Four spinless fermions on a ring with a well

Four spinless fermions (ħ = m = 1) move in the continuum on a ring of circumference 6, with −3 ≤ x ≤ 3, in the potential v(x) = −χ[−0.25, 0.25], where χ is 1 on its interval and 0 elsewhere. They have the Rydberg-dressed repulsion w(r) = 0.5/[1 + r⁶] along the chord r = (6/π)|sin(πΔx/6)|. E is the lowest level without flux. What does a flux Φ of half a quantum do?

Bounds, including those on w and one-particle levels, are rounded outwards (lower ones down, upper ones up). Tabulated gaps come from the printed numbers.

The lowest one-particle levels are:
Φ | orbital | free wavenumber | energy to first order in v | certified at least
0 | 1 | 0 | 0 − 0.083 | −0.130
0 | 2, 3 | ±(1/3)π | 0.548 − 0.083 ± 0.080 | 0.395, 0.544
0 | 4, 5 | ±(2/3)π | 2.193 − 0.083 ± 0.069 | 2.050, 2.178
0 | 6, 7 | ±π | 4.935 − 0.083 ± 0.053 | 4.806, 4.903
½ | 1, 2 | ±(1/6)π | 0.137 − 0.083 ± 0.082 | −0.071, 0.136
½ | 3, 4 | ±(1/2)π | 1.234 − 0.083 ± 0.075 | 1.085, 1.225
½ | 5, 6 | ±(5/6)π | 3.427 − 0.083 ± 0.061 | 3.291, 3.404
Dropping w gives E ≥ −0.130 + 0.395 + 0.544 + 2.050 = 2.859, and w ≥ w(6/π) ≥ 0.010 for each of six pairs raises that to 2.919.

A preliminary trial state gives E ≤ 3.51. Bazley's inequality w ≥ P[P(w + c)⁻¹P]⁻¹P − c holds for any projection P and shift c > 0. If P keeps the orbital products with energy under the cutoff 3.51 + 6c, all others stay at or above 3.51, and a finite matrix gives the bound. Projected singly, the pairs in the orbitals (1,2,3,4), even or odd under exchange, would trade means for harmonic means:
pair | number | ⟨w⟩ | 1/⟨1/(w + 0.15)⟩ − 0.15
(1,2) odd | 1 | 0.169 − 0.116 ≈ 0.053 | 0.033
(1,3) odd | 1 | 0.184 − 0.111 ≈ 0.073 | 0.043
(1,4) odd | 1 | 0.185 − 0.044 ≈ 0.141 | 0.088
(2,3) odd | 1 | 0.168 − 0.034 ≈ 0.134 | 0.083
(2,4) odd | 1 | 0.190 − 0.062 ≈ 0.128 | 0.070
(3,4) odd | 1 | 0.193 − 0.074 ≈ 0.119 | 0.063
First order is about 2.859 + 0.053 + 0.073 + 0.141 + 0.134 + 0.128 + 0.119 ≈ 3.507. The cutoff 4.41 keeps two states and gives 3.275. The best trial state's main configurations in the first eight orbitals have these uncertified weights.
orbitals | energy | in that matrix's lowest state | in the best trial state
(1,2,3,4) | −0.130 + 0.395 + 0.544 + 2.050 = 2.859 | 1.0000 | 0.9988
(1,2,4,7) | −0.130 + 0.395 + 2.050 + 4.903 = 7.218 | left out | 0.0003
(1,2,5,6) | −0.130 + 0.395 + 2.178 + 4.806 = 7.249 | left out | 0.0002
(1,3,5,7) | −0.130 + 0.544 + 2.178 + 4.903 = 7.495 | left out | 0.0002
(1,3,4,6) | −0.130 + 0.544 + 2.050 + 4.806 = 7.270 | left out | 0.0002
all others | – | under 0.0005 | 0.0003

Rayleigh–Ritz gives upper bounds, and gaps are relative to w's effect, 0.644.
c | cutoff | states | lower | upper | gap | time
0.15 | 4.41 | 2 | 3.27 | 3.51 | 37% | 40 ms
0.3 | 5.31 | 5 | 3.36 | 3.51 | 23% | 40 ms
0.7 | 7.71 | 15 | 3.481 | 3.505 | 3.7% | 50 ms
1.5 | 12.51 | 48 | 3.5001 | 3.5029 | 0.43% | 60 ms
3 | 21.51 | 172 | 3.50211 | 3.50261 | 0.078% | 0.10 s
7 | 45.51 | 926 | 3.502498 | 3.502565 | 0.010% | 0.85 s
At the fixed cutoff 21.51, c = 0.15 gives 3.49936, c = 1.5 gives 3.50175, c = 3 gives 3.50211 and c = 3.3 gives only the omitted states' 21.51 − 6 × 3.3 = 1.71. Altogether 3.502498 ≤ E ≤ 3.502565. Even without w, the enclosures of the orbital energies would leave a gap of 4.0×10⁻⁵.

The same method encloses the other state.
state | bound without w | main orbitals and weight | lower | upper | minus E
lowest level at Φ = ½ | 2.375 | (1,2,3,4), over 99% | 3.023455 | 3.023518 | [−0.479110, −0.478980]
The flux lowers the ground state by between 0.478980 and 0.479110.

Other repulsions give:
w | ground state at Φ = 0 | at Φ = ½ | shift
0.05/[1 + r⁶] | [2.92570, 2.92575] | [2.44191, 2.44196] | [−0.48384, −0.48374]
0.125/[1 + r⁶] | [3.02252, 3.02258] | [2.53954, 2.53960] | [−0.48304, −0.48292]
0.25/[1 + r⁶] | [3.18324, 3.18334] | [2.70160, 2.70169] | [−0.48174, −0.48155]
0.75/[1 + r⁶] | [3.81865, 3.81896] | [3.34210, 3.34241] | [−0.47686, −0.47624]